Handy–Bessis bounds for a superconducting island with Josephson energy −20 cos φ + 0.2 cos 2φ + 0.2 cos 4φ

A superconducting island has H = 4n² + V in units of its charging energy e²/2C, with V = −20 cos φ + 0.2 cos 2φ + 0.2 cos 4φ. The phase φ has period 2π, and n = −i d/dφ counts Cooper pairs, with no cut-off. V has a local minimum of −19.6 at φ = 0; a local maximum of 20.4 at φ = π. Bound the lowest level, E₀.

Bounds, including derived ones, are rounded outwards (lower ones down, upper ones up). Widths come from the printed numbers.

The lowest state has no node, so cₜ = ∫ψ cos tφ dφ are the moments of a positive measure. For a test function h, (H − E)h = R with
  R = −4h″ + (−20 cos φ + 0.2 cos 2φ + 0.2 cos 4φ − E)h.
At E = E₀, ∫Rψ dφ = 0. Taking h = cos tφ gives
  0.1cₜ₊₄ + 0.1cₜ₊₂ − 10cₜ₊₁ + [4t² − E]cₜ − 10cₜ₋₁ + 0.1cₜ₋₂ + 0.1cₜ₋₄ = 0
With c₀ = 1, in terms of E, c₁, c₂ and c₃,
  c₄ = 5E + 100c₁ − c₂
  c₅ = 100 − 41c₁ + 10Ec₁ + 100c₂ − 2c₃
  c₆ = −1 − 5E − 160c₂ + 10Ec₂ + 100c₃
  c₇ = −100 + 500E + 10039c₁ − 10Ec₁ − 100c₂ − 358c₃ + 10Ec₃
  c₈ = 10000 − 3195E + 50E² − 68100c₁ + 2000Ec₁ + 10799c₂ − 20Ec₂ − 200c₃

Their Toeplitz matrix must be positive. Where that fails, some h has R > 0, which the integral above forbids at E₀. At E = −15,
  h = 2.2 + cos φ + cos 2φ
  h″ = −cos φ − 4 cos 2φ
  R = 23.1 − 34.9 cos φ + 21.54 cos 2φ − 9.8 cos 3φ + 0.54 cos 4φ + 0.1 cos 5φ + 0.1 cos 6φ
R is positive, with minimum 0.68 at φ = 0. As h > 0 too, the local energy E + R/h exceeds E, and E₀ > −15 (Barta).
At E = −13.88,
  h = 204 + 272 cos φ + 96 cos 2φ + 20 cos 3φ + cos 4φ
  h″ = −272 cos φ − 384 cos 2φ − 180 cos 3φ − 16 cos 4φ
  R = 121.22 − 145.44 cos φ − 1.02 cos 2φ + 82 cos 3φ − 71.72 cos 4φ + 19.2 cos 5φ + 9.7 cos 6φ + 2 cos 7φ + 0.1 cos 8φ
R is positive, with minimum 0.93 at φ ≈ ±0.438. Also h > 0, so E₀ > −13.88.
At E = −11,
  h = −0.5 − 2 cos φ − cos 2φ
  h″ = 2 cos φ + 4 cos 2φ
  R = 14.4 − 10.2 cos φ − 7.2 cos 2φ + 9.6 cos 3φ − 0.2 cos 4φ − 0.2 cos 5φ − 0.1 cos 6φ
R is positive, with minimum 0.74 at φ ≈ ±0.786. Here h changes sign at φ ≈ ±1.36. Kept only where h < 0, so that hR < 0, the test function is a trial state of energy below E, so E₀ < −11.
At E = −13.77,
  h = −185 − 273 cos φ − 90 cos 2φ − 20 cos 3φ − cos 4φ
  h″ = 273 cos φ + 360 cos 2φ + 180 cos 3φ + 16 cos 4φ
  R = 173.45 − 282.51 cos φ + 204.6 cos 2φ − 140 cos 3φ + 76.23 cos 4φ − 19.3 cos 5φ − 9.1 cos 6φ − 2 cos 7φ − 0.1 cos 8φ
R is positive, with minimum 1.3 at φ = 0. Here h changes sign at φ ≈ ±2.46, so E₀ < −13.77.
The table has the best bounds found as more moments are used, each with an exactly checked h. Diagonalization guides the search for E. The interval's width is relative to the first excitation energy, E₁ − E₀ ≈ 11.3.

moments up to | largest parity block | E₀ | width | seconds
harmonic 4 | 3 | [−19.7, 20.6] | 3.6 | 0.02
harmonic 6 | 4 | [−14.7, −11.7] | 0.27 | 0.02
harmonic 8 | 5 | [−13.865, −13.784] | 0.0072 | 0.03
harmonic 10 | 6 | [−13.8264, −13.8205] | 5.2×10⁻⁴ | 0.04
harmonic 12 | 7 | [−13.823373, −13.823333] | 3.5×10⁻⁶ | 0.04
harmonic 14 | 8 | [−13.8233548, −13.8233516] | 2.8×10⁻⁷ | 0.06

Let E* be the lowest level for V = −20 cos φ + 0.1 cos 2φ + 0.2 cos 4φ. With test functions h,
  R = −4h″ + (−20 cos φ + 0.1 cos 2φ + 0.2 cos 4φ − E)h
  0.1cₜ₊₄ + 0.05cₜ₊₂ − 10cₜ₊₁ + [4t² − E]cₜ − 10cₜ₋₁ + 0.05cₜ₋₂ + 0.1cₜ₋₄ = 0
  c₄ = 5E + 100c₁ − 0.5c₂
  c₅ = 100 − 40.5c₁ + 10Ec₁ + 100c₂ − 1.5c₃
  c₆ = −0.5 − 2.5E + 50c₁ − 160.75c₂ + 10Ec₂ + 100c₃
At E = −13.93,
  h = 197 + 263 cos φ + 93 cos 2φ + 20 cos 3φ + cos 4φ
  h″ = −263 cos φ − 372 cos 2φ − 180 cos 3φ − 16 cos 4φ
  R = 118.96 − 138.26 cos φ − 17.46 cos 2φ + 98.05 cos 3φ − 78.02 cos 4φ + 17.3 cos 5φ + 9.35 cos 6φ + 2 cos 7φ + 0.1 cos 8φ
R is positive, with minimum 1.1 at φ ≈ ±0.413. Also h > 0, so E* > −13.93.
At E = −13.82,
  h = −185 − 268.4 cos φ − 92 cos 2φ − 20 cos 3φ − cos 4φ
  h″ = 268.4 cos φ + 368 cos 2φ + 180 cos 3φ + 16 cos 4φ
  R = 122.6 − 179.308 cos φ + 112.81 cos 2φ − 106.66 cos 3φ + 80.58 cos 4φ − 17.84 cos 5φ − 9.25 cos 6φ − 2 cos 7φ − 0.1 cos 8φ
R is positive, with minimum 0.83 at φ = 0. Here h changes sign at φ ≈ ±2.56, so E* < −13.82.
Moments up to harmonic 14 put E* in [−13.8731851, −13.8731820], and E* − E₀ in [−0.0498335, −0.0498272].